Band gap of a local-pseudopotential model of compressed AlSb in the zincblende structure

The lattice is face-centred cubic (F4̄3m), with a = 5.95 Å. In conventional axes, a primitive cell has Al at (0, 0, 0), and Sb at (1/4, 1/4, 1/4). Reciprocal vectors G = (h, j, l) have integer entries that are all even or all odd, and a position τ has phase G·τ = 2π(hτ₁ + jτ₂ + lτ₃).

In eV, an electron has H = 4.25 |k + G|² + V, where |G|² = h² + j² + l², with no spin–orbit coupling and no cutoff on G. V(G) is the mean of w exp(−iG·τ) over the two atoms' positions τ. The model's form factors w vanish except at these G and their images under symmetry:

G | G² | w of Al | w of Sb
(1, 1, 1) | 3 | −2.12 | −3.8
(2, 0, 0) | 4 | −1.44 | −2.59
(2, 2, 0) | 8 | 0.83 | 0.06
(3, 1, 1) | 11 | 1.15 | 0.62

The lowest four bands Eₙ(k) are filled. Bound the gap Δ = min E₅(k) − max E₄(k) over the whole zone.

Bounds on V, |k| and the bands are rounded outwards (lower ones down, upper ones up), and scaled squared distances up. Unless stated otherwise, percentages and bounds on Δ come from the printed numbers.

Each species' structure factor gives the Fourier coefficients:

G | count | Σ exp(−iG·τ), Al | Σ exp(−iG·τ), Sb | V(G)
(1, 1, 1) | 8 | 1 | i | −1.06 − 1.9i
(2, 0, 0) | 6 | 1 | −1 | 0.575
(2, 2, 0) | 12 | 1 | 1 | 0.445
(3, 1, 1) | 24 | 1 | −i | 0.575 − 0.31i

With their counts, the sizes add up to about 41.9, and subdividing the cell proves V ≥ −16.7. Symmetry and time reversal leave 1/48 of the zone, a polyhedron with corners Γ = (0, 0, 0), L = (1/2, 1/2, 1/2), X = (1, 0, 0), U = (1, 1/4, 1/4), K = (3/4, 3/4, 0) and W = (1, 1/2, 0). There |k| ≤ 1.119, so beyond a cutoff H ≥ d(G) = 4.25(|G| − 1.119)² − 16.7. Once every d exceeds 13, the Ritz matrix minus Σ V|G⟩⟨G|V/(d − 13) over omitted waves (Schur) is a lower matrix, whose levels below 13 eV are lower bounds. Where a coarse search puts the edges, the two matrices give:

waves | next G² | least d | E₄ at Γ | E₅ at X
27 | 11 | 4 | ≤ 7.71, no lower bound | ≤ 9.97, no lower bound
59 | 16 | 19 | [7.06, 7.47] | [9.04, 9.49]
137 | 27 | 54 | [7.356, 7.377] | [9.382, 9.414]
283 | 43 | 109 | [7.36864, 7.36877] | [9.39684, 9.39710]

With 283 waves, the main points of the zone have these levels.

k | levels for V = 0 | lower bands, roughly | E₄ | E₅
Γ | 0, 12.75 (×8) | −3.1, 7.4, 7.4 | [7.36, 7.37] | [9.98, 9.99]
L | 3.19 (×2), 11.69 (×6) | −1.7, 2.2, 6.5 | [6.54, 6.55] | [9.67, 9.69]
X | 4.25 (×2), 8.50 (×4) | −1.1, 2.0, 5.4 | [5.35, 5.36] | [9.39, 9.40]
W | 5.31 (×4), 13.81 (×4) | −1.1, 2.2, 4.7 | [4.86, 4.87] | [12.13, 12.14]
U | 4.78 (×3), 9.03 (×2) | −1.1, 2.2, 4.4 | [5.68, 5.69] | [9.98, 9.99]

In between, H(k) − 4.25|k|² is affine in k. So on a tetrahedron, the top Ritz value in the centre's four valence states is convex, and its corner values bound E₄ from above. For E₅, add to the lower matrix a large multiple of the projector on the centre's four lowest states. That has rank four, so the least eigenvalue μ is still at most E₅. For any point c, μ − 4.25|k − c|² is concave in k, so its least value at the corners bounds the whole cell. With rounded entries, twelve tetrahedra give E₅ ≥ 8.65:

corners (worst 6 cells) | μ there | c | 4.25 × squared distance to c | least difference
(1/2, 1/4, 0), L, U, W | 10.77, 8.76, 9.54, 11.68 | (0.63, 0.44, 0.44) | 1.05, 0.11, 0.89, 1.42 | 8.65
(1/2, 1/4, 0), L, K, W | 10.77, 8.77, 9.61, 11.66 | (0.56, 0.56, 0.38) | 1.04, 0.10, 0.93, 1.46 | 8.67
(1/2, 1/4, 0), X, U, W | 10.80, 8.76, 9.60, 11.95 | X | 1.33, 0, 0.54, 1.07 | 8.76
(1/2, 1/8, 1/8), L, U, (1/2, 1/4, 0) | 10.32, 8.90, 9.64, 10.66 | (0.63, 0.43, 0.43) | 0.87, 0.12, 0.86, 1.00 | 8.78
(3/8, 3/8, 0), L, K, (1/2, 1/4, 0) | 11.11, 8.92, 9.90, 10.79 | (0.55, 0.55, 0.4) | 0.95, 0.07, 1.02, 1.08 | 8.85
(1/2, 1/8, 1/8), X, U, (1/2, 1/4, 0) | 10.30, 8.89, 9.80, 10.69 | X | 1.20, 0, 0.54, 1.33 | 8.89

Conversely, E₄ ≥ 7.36864 at Γ and E₅ ≤ 9.3971 at X, so Δ ≤ 2.02846. The slack is the distance to that, as a share of its size. Now bisect the worst cell repeatedly, each half keeping its parent's bound if that is better. Here the corner values and distances aren't rounded.

tetrahedra | max E₄ ≤ | min E₅ ≥ | Δ ≥ | slack | time
3 + 3 | 10.88 | 7.89 | −2.99 | 247% | 0.7 s
12 + 12 | 8.69 | 8.66 | −0.03 | 101% | 3.9 s
50 + 50 | 7.50 | 9.24 | 1.74 | 14% | 14 s
200 + 200 | 7.3702 | 9.3960 | 2.0258 | 0.13% | 55 s

So 2.0258 ≤ Δ ≤ 2.02846 eV in this model. Before rounding, the cutoff's uncertainty in the two levels behind the upper bound makes up 15% of this interval. Discarding the cells whose bounds rule them out puts the minimum within 0.14 of X, up to symmetry. The direct gap at Γ is at least 9.9852 − 7.36877 = 2.61643.

Measured from E₄ at Γ, band 5 at three of these points depends on the form factors as follows.

w set to 0 at | L | X | U
no shell | [2.30, 2.33] | [2.02, 2.04] | [2.61, 2.63]
G² = 3 | [0.15, 0.16] | [−3.67, −3.66] | [−2.45, −2.44]
G² = 4 | [1.85, 1.86] | [1.47, 1.48] | [2.18, 2.20]
G² = 8 | [1.66, 1.67] | [1.94, 1.95] | [2.47, 2.48]
G² = 11 | [0.36, 0.37] | [0.67, 0.68] | [1.12, 1.13]